The second [3,1]Pᵉ level of four electrons on a many-valley donor of charge 7, from its neighbours in Z

In an isotropic effective-mass model, four electrons with spin and valley labels are bound to a fixed charge Z = 7. In the continuum and in effective hartree, H = Σᵢ(pᵢ²/2 − 7/rᵢ) + Σᵢ<ⱼ 1/rᵢⱼ. The sector [3,1]Pᵉ has an orbital function of Young symmetry [3,1] (three electrons can share an orbital, but not four), L = 1 and even parity, with multiplets at E₁ ≤ E₂ ≤ …. Separate calculations give lower bounds on Y = E₁ + E₂ for two other values of the attracting charge Z, and for each two orthonormal trial states whose sums have kinetic energy at most T, ⟨Σ1/rᵢ⟩ at least A and repulsion at most B:
Z | Y ≥ | T | A | B
6 | −70.9072 | 70.8405 | 25.9699 | 14.1391
10 | −213.6648 | 213.6092 | 45.4143 | 26.9256
For Z = 7 it's also known that −50.3048 ≤ E₁ ≤ −50.2181.
What do these prove about E₂ at Z = 7, with no new integrals?

Bounds are rounded outwards (lower ones down, upper ones up), with square roots rounded up, and Y/Z² and levels without repulsion down. Gaps come from the printed bounds.

E₂ isn't a minimum over states, but by Ky Fan's principle Y is a minimum over orthonormal pairs (in one component of each multiplet), so each row gives an upper bound T − 7A + B. Shrinking all lengths by s makes that s²T − s(7A − B), whose least value is −(7A − B)²/(4T).
From Z = 6: 7A − B = 167.6502, so Y ≤ −96.8097 as it stands, and Y ≤ −99.1896 at s ≈ 1.1833.
From Z = 10: 7A − B = 290.9745, so Y ≤ −77.3653 as it stands, and Y ≤ −99.0900 at s ≈ 0.6811.

Without repulsion the sector begins with 1s²2p² at −61.25; 1s²2p3p (two levels) at −57.8473, so Y ≥ −(175/72)Z² ≥ −119.0973. Gaps below are measured from −99.1896, relative to the 19.9077 between these two.

1. In lengths 1/Z, H/Z² has a unit attracting charge and a positive repulsion of strength 1/Z. So Y/Z² can only rise as Z falls, and Y ≥ (7/10)² × (−213.6648) ≥ −104.6958, a gap of 28%.
2. A minimum of linear functions of Z is concave, and lies above its chords. As 7 = (3/4)·6 + (1/4)·10, Y ≥ (3/4)(−70.9072) + (1/4)(−213.6648) ≥ −106.5966, a gap of 37%. Even −(175/72)Z² alone would lose (175/72) × 1 × 3 = 7.29 to this chord, against the 7.41 lost here.
3. Likewise Y/Z² is concave in 1/Z. As 1/7 = (9/14)/6 + (5/14)/10, Y ≥ 49[(9/14)(−1.9696445) + (5/14)(−2.1366480)] ≥ −99.4352, a gap of 1.2%.
4. By the dilation above, √(−Y) is a maximum of the linear functions (ZA − B)/(2√T), so it's convex in Z. Then √(−Y) ≤ (3/4) × 8.420642 + (1/4) × 14.617278, and Y ≥ −99.3970, a gap of 1.0%.
5. Its slope never exceeds the limit √(175/72), so Z = 6 alone gives √(−Y) ≤ 8.420642 + 1 × 1.559024, and Y ≥ −99.5938, a gap of 2.0%.

Thus −99.3970 ≤ Y ≤ −99.1896, by step 4. Subtracting the opposite bounds on E₁ gives −49.1789 ≤ E₂ ≤ −48.8848, and E₂ − E₁ ≥ 1.0392. Uncertified, an interpolation of separate variational energies at Z = 4, 6, 10 and 18 gives Y ≈ −99.2409, and step 4 with those energies as inputs gives −99.3281. So of the gap of 0.2074, about 0.0513 is in the borrowed trial states, 0.0872 in the chord and 0.0689 in the given lower bounds.